The order of the low levels of Li₂H⁵⁺ (isosceles triangle with apex angle 90°, R = 2 bohr)

Two electrons move in the continuum around fixed nuclei: Li(1) and Li(2) are each a distance R from H, at an angle of 90°, where R = 2. In atomic units Ĥ = h₁ + h₂ + 1/r₁₂, with h = −∇²/2 − 3/r_Li(1) − 1/r_H − 3/r_Li(2). Energies omit the nuclear repulsion, 2·3/2 + 9/2.828 ≈ 6.182. The point group is C2v, with Li(1) at (0, 1.41, −0.20), H at (0, 0, 1.21) and Li(2) at (0, −1.41, −0.20). Levels are numbered 1¹A₁, 2¹A₁, … in each sector. How much of their order can be proved?

Bounds are rounded outwards (lower ones down, upper ones up). Gaps come from the printed numbers.

The states of h below −1.53 are counted by the eigenvalues above 1 of its Birman–Schwinger kernel. Expanding that in 1518 Sturmians, with a bound on the rest, shows that eigenvalue number 18 is at most 0.974, so there are only 17: 8×a₁ + 4×b₂ + 4×b₁ + a₂. Gaussian orbitals |i⟩ approximate those, and 3×b₂ + a₂ + 3×a₁ + b₁ more allow for correlation. Bounds on their residuals prove h ≥ Σ eᵢ|i⟩⟨i| − 1.53(1 − P), where P projects on all 25. These are the main ones used below, with their radius about the centre of charge, their mean inverse distance from each kind of centre (which shows where they sit) and their e:

orbital | √⟨r²⟩ | ⟨1/r_Li(1)⟩ | ⟨1/r_H⟩ | e
1a₁ | 1.50 | 1.66 | 0.51 | −6.091
1b₂ | 1.52 | 1.69 | 0.51 | −6.063
2a₁ | 1.33 | 0.67 | 1.13 | −3.501
3a₁ | 1.67 | 0.62 | 0.62 | −2.890
1b₁ | 1.8 | 0.58 | 0.54 | −2.779
4a₁ | 2.5 | 0.54 | 0.42 | −2.353

Without repulsion a configuration has its bare energy, the sum of its e. A state with an electron outside P is only known to lie above −6.091 − 1.53 = −7.621, a ceiling on every bound from these orbitals. Bazley's projection restores part of the repulsion: by Cauchy–Schwarz, 1/r₁₂ is at least the operator that is (Q r₁₂ Q)⁻¹ on a set Q of configurations and 0 elsewhere, so that replacement lowers every level. Here Q holds all 625 products, and the true Ĥ in the same space gives upper bounds (21 s). Each gap is relative to the level's distance below the one-electron ion at −6.085.

level | leading configuration (uncertified) | its bare energy | lower | upper | gap
1¹A₁ | (1a₁)² 52% | −6.091 − 6.091 = −12.182 | −11.794 | −11.781 | 0.23%
1³B₂ | 1a₁ 1b₂ over 99% | −6.091 − 6.063 = −12.154 | −11.794 | −11.780 | 0.25%
1¹B₂ | 1a₁ 1b₂ 96% | −6.091 − 6.063 = −12.154 | −10.615 | −10.424 | 4.4%
2¹A₁ | (1b₂)² 50% | −6.063 − 6.063 = −12.126 | −10.614 | −10.423 | 4.4%
1³A₁ | 1a₁ 2a₁ 97% | −6.091 − 3.501 = −9.592 | −9.048 | −9.028 | 0.68%
2³B₂ | 1b₂ 2a₁ 97% | −6.063 − 3.501 = −9.564 | −9.019 | −8.999 | 0.69%
3¹A₁ | 1a₁ 2a₁ 92% | −6.091 − 3.501 = −9.592 | −8.995 | −8.951 | 1.5%
2¹B₂ | 1b₂ 2a₁ 92% | −6.063 − 3.501 = −9.564 | −8.976 | −8.934 | 1.5%
2³A₁ | 1a₁ 3a₁ 91% | −6.091 − 2.890 = −8.981 | −8.474 | −8.458 | 0.67%
3³B₂ | 1b₂ 3a₁ 89% | −6.063 − 2.890 = −8.953 | −8.445 | −8.428 | 0.73%
4¹A₁ | 1a₁ 3a₁ 87% | −6.091 − 2.890 = −8.981 | −8.441 | −8.414 | 1.2%
3¹B₂ | 1b₂ 3a₁ 84% | −6.063 − 2.890 = −8.953 | −8.429 | −8.403 | 1.1%
1³B₁ | 1a₁ 1b₁ 88% | −6.091 − 2.779 = −8.870 | −8.406 | −8.391 | 0.65%
1¹B₁ | 1a₁ 1b₁ 84% | −6.091 − 2.779 = −8.870 | −8.390 | −8.374 | 0.70%
1¹A₂ | 1b₂ 1b₁ 82% | −6.063 − 2.779 = −8.842 | −8.379 | −8.364 | 0.66%
1³A₂ | 1b₂ 1b₁ 85% | −6.063 − 2.779 = −8.842 | −8.379 | −8.364 | 0.66%
3³A₁ | 1a₁ 4a₁ 64% | −6.091 − 2.353 = −8.444 | −8.105 | −8.090 | 0.75%
5¹A₁ | 1a₁ 4a₁ 62% | −6.091 − 2.353 = −8.444 | −8.098 | −8.082 | 0.80%
4³B₂ | 1b₂ 4a₁ 46% | −6.063 − 2.353 = −8.416 | −8.097 | −8.081 | 0.80%
4¹B₂ | 1b₂ 4a₁ 56% | −6.063 − 2.353 = −8.416 | −8.096 | −8.081 | 0.75%

The same calculation puts every other level at −8.074 or above, so exactly 11·1 + 9·3 = 38 states lie lower, counting each level's spin and spatial degeneracy. The proved order is {1¹A₁, 1³B₂} < {1¹B₂, 2¹A₁} < 1³A₁ < 2³B₂ < {3¹A₁, 2¹B₂} < 2³A₁ < {3³B₂, 4¹A₁, 3¹B₂, 1³B₁} < {1¹B₁, 1¹A₂, 1³A₂} < {3³A₁, 5¹A₁, 4³B₂, 4¹B₂}, with chains of overlapping enclosures in braces. Within braces, 3³B₂ and 4¹A₁ lie below 1³B₁. Repulsion puts 2³B₂ below 3¹A₁, although 1b₂ 2a₁ starts 0.028 above 1a₁ 2a₁.

Separate Temple–Lehmann bounds with correlated Gaussians narrow 1¹A₁ to [−11.781678, −11.7816625], 1³B₂ to [−11.78092438, −11.78091691], 1¹B₂ to [−10.4409873, −10.4409703] and 2¹A₁ to [−10.439833, −10.439768]. That sharpens the order to 1¹A₁ < 1³B₂ < 1¹B₂ < 2¹A₁ < 1³A₁ < 2³B₂ < {3¹A₁, 2¹B₂} < 2³A₁ < {3³B₂, 4¹A₁, 3¹B₂, 1³B₁} < {1¹B₁, 1¹A₂, 1³A₂} < {3³A₁, 5¹A₁, 4³B₂, 4¹B₂}. Within braces, 3³B₂ and 4¹A₁ lie below 1³B₁.

Where one configuration makes up at least half of both a triplet and a singlet of the same symmetry, the best of these enclosures test Hund's rule. The means are those of the pure configuration in each spin:

configuration | levels | ⟨r₁₂⟩ | ⟨1/r₁₂⟩ | singlet − triplet | lower level
1a₁ 1b₂ | 1³B₂, 1¹B₂ | 2.84, 0.735 | 0.363, 1.86 | [1.33992961, 1.33995408] | triplet
1a₁ 2a₁ | 1³A₁, 3¹A₁ | 1.96, 1.91 | 0.582, 0.679 | [0.033, 0.097] | triplet
1b₂ 2a₁ | 2³B₂, 2¹B₂ | 1.98, 1.92 | 0.583, 0.667 | [0.023, 0.085] | triplet
1a₁ 3a₁ | 2³A₁, 4¹A₁ | 2.10, 2.03 | 0.570, 0.640 | [0.017, 0.060] | triplet
1b₂ 3a₁ | 3³B₂, 3¹B₂ | 2.09, 2.05 | 0.574, 0.629 | [−0.001, 0.042] | undecided
1a₁ 1b₁ | 1³B₁, 1¹B₁ | 2.21, 2.13 | 0.547, 0.605 | [0.001, 0.032] | triplet
1b₂ 1b₁ | 1³A₂, 1¹A₂ | 2.19, 2.17 | 0.551, 0.597 | [−0.015, 0.015] | undecided
1a₁ 4a₁ | 3³A₁, 5¹A₁ | 2.67, 2.63 | 0.476, 0.539 | [−0.008, 0.023] | undecided